Rydberg blockade on a 10-site fragment of the body-centred cubic lattice, at detuning Δ = −1

Among 10 atoms, the blockaded pairs are 1–3, 1–4, 2–3, 2–4, 3–5, 3–6, 3–7, 3–8, 4–7, 4–8, 5–9, 6–9, 7–9, 7–10, 8–9, 8–10. No such pair may be doubly excited. In units of half the Rabi frequency, H = −Σ σˣᵢ − Δk on the allowed configurations, where k counts excited atoms and Δ = −1. Bound the lowest energy E₀.

Bounds, including those on Hψ/ψ, ⟨k⟩ and the cliques' levels, are rounded outwards (lower ones down, upper ones up). Widths come from the printed bounds.

Keeping the blockade only inside the cliques {1,4}, {2}, {3,5}, {6,9}, {7,10}, {8} enlarges the space, which can only lower the energy. Each clique is then a superatom whose drive grows as √size, with lowest level −(−1 + √(1 + 4×2))/2 = −1 and −(−1 + √(1 + 4×1))/2 > −0.619, so E₀ ≥ −4×1 − 2×0.619 = −5.238.

Off-diagonal elements are ≤ 0, so E₀ ≥ min Hψ/ψ for any ψ > 0 (Barta). The N(k) configurations with k excitations leave at most F(k) atoms free to be excited. Take ψ = 0.53ᵏ. Then Hψ/ψ (last column) is lowest for an excited set that leaves the most free:
k | N | such a set | its free atoms | F | −k/0.53 + k − 0.53F ≥
0 | 1 | {} | {1…10} | 10 | −5.3
1 | 10 | {1} | {2,5…10} | 7 | −4.6
2 | 29 | {1,2} | {5…10} | 6 | −4.96
3 | 36 | {1,2,5} | {6,7,8,10} | 4 | −4.79
4 | 22 | {1,2,5,6} | {7,8,10} | 3 | −5.14
5 | 7 | {1,2,5,6,7} | {8} | 1 | −4.97
6 | 1 | {1,2,5,6,7,8} | {} | 0 | −5.33
So this ψ gives E₀ ≥ −5.33. From above, ψ = 0.45ᵏ weights the rows by N×0.2025ᵏ, mostly k = 0 (22.0%), k = 1 (44.5%), k = 2 (26.1%) and k = 3 (6.6%). The unrounded weights give ⟨k⟩ ≥ 1.1994, so E₀ ≤ −(−1 + 2/0.45)⟨k⟩ ≤ −4.13.

Now let ψ be any function of k. Barta gives E₀ ≥ −4.87 if every ratio r(k) = ψ(k+1)/ψ(k) has F(k)r(k) ≤ 4.87 + k − k/r(k−1). Rounding each down:
  r(0) = 4.87/10 → 0.487
  r(1) = (4.87 + 1 − 1/0.487)/7 → 0.545
  r(2) = (4.87 + 2 − 2/0.545)/6 → 0.533
  r(3) = (4.87 + 3 − 3/0.533)/4 → 0.56
  r(4) = (4.87 + 4 − 4/0.56)/3 → 0.575
  r(5) = (4.87 + 5 − 5/0.575)/1 → 1.174
and finally 4.87 + 6 − 6/1.174 ≈ 5.8 ≥ 0. This is a tridiagonal eigenproblem with squared off-diagonals (k+1)F(k) = 10, 14, 18, 16, 15, 6. Rayleigh's upper bound replaces F(k) by its mean (k+1)N(k+1)/N(k), giving 10, 2²×29/10 ≈ 11.6, 3²×36/29 ≈ 11.2, 4²×22/36 ≈ 9.78, 5²×7/22 ≈ 7.95, 6²×1/7 ≈ 5.14.

Or each excited atom brings its own factor:
atoms | neighbours | factor | true occupation ≈
1, 2, 5, 6 | 1: {3,4} | 0.54 | 0.21
10 | 10: {7,8} | 0.44 | 0.13
4, 9 | 4: {1,2,7,8} | 0.44 | 0.05
7, 8 | 7: {3,4,9,10} | 0.54 | 0.13
3 | 3: {1,2,5,6,7,8} | 0.44 | 0.02
Of the 106 configurations, none is worse than the first of these three:
  {1,2,5,6,7,8} excited, none free: 6 − 6/0.54 ≥ −5.112
  {3,4,9,10} excited, none free: 4 − 4/0.44 ≥ −5.091
  none excited, all free: −6×0.54 − 4×0.44 ≥ −5.000
So E₀ ≥ −5.112, against −5.33 with one factor.

Barta's and Rayleigh's bounds, each optimized separately, with parameters counted after symmetry and widths relative to the 4.2543 that driving provably gains:
  ψ(k), from the two tridiagonal eigenvalues (6 parameters): [−4.8620, −4.1526], 17%
  a factor per excited atom (5 parameters): [−5.0339, −4.2403], 19%
  × a function of k (10 parameters): [−4.5806, −4.2456], 7.9%
  × a factor per free atom (15 parameters): [−4.2854, −4.2540], 0.74%
  × second-neighbour pair factors (21 parameters): [−4.2609, −4.2543], 0.16%
  eigenvector (all 106 configurations): [−4.2544, −4.2543]

Elsewhere ψ(k) gives [−2.18, −2.07] at Δ = −4, [−7.16, −5.87] at Δ = 0, [−15.06, −14.11] at Δ = 2 and [−120.31, −120.25] at Δ = 20. For large Δ the ends approach −6Δ − 6/Δ and −6Δ − 5.14/Δ.